A sum of squares for a Heisenberg magnet on a triangle with a tail

Site i has spin sᵢ and spin vector Sᵢ (ħ = 1). Enclose the lowest eigenvalue E₀ of
  H = S₁·S₂ − S₁·S₃ − S₂·S₃ + S₃·S₄, with all spins 1/2

The aim is to write the energy as a constant plus squares A†A, whose means cannot be negative. Write [i j] for 4Sᵢ·Sⱼ. For spins ½, [i j]² = 3 − 2[i j] and [i j][j k] + [j k][i j] = 2[i k]. H is unchanged by the site permutation (1 2). Average the ground state over the group that this generates, and write ≃ between operators that then have equal means. Let K = 4H ≃ [1 2] − 2[1 3] + [3 4], and take
  A₁ = [1 3] + [2 3]
    A₁² = 6 − 2[1 3] + 2[1 2] − 2[2 3] ≃ 6 − 4[1 3] + 2[1 2]
Let W = A₁², and compare it with the energy term by term:
operator | coefficient in W | in 2K
[1 2] | 2 | 2
[1 3] | −4 | −4
[3 4] | 0 | 2
1 | 6 | 0
So 2K ≃ W − 6 + 2[3 4]. As ⟨W⟩ ≥ 0 and each bracket is −3 or 1, 4E₀ ≥ (−6 − 6)/2 = −6.

For an upper bound, take the state with
  the singlets S₁·S₂ = S₃·S₄ = −3/4
A bond between separate factors of the state gives ⟨Sᵢᶻ⟩⟨Sⱼᶻ⟩. This gives ⟨H⟩ = −3/4 − 3/4 = −3/2 = −1.5. The bounds meet, so E₀ = −3/2 = −1.5.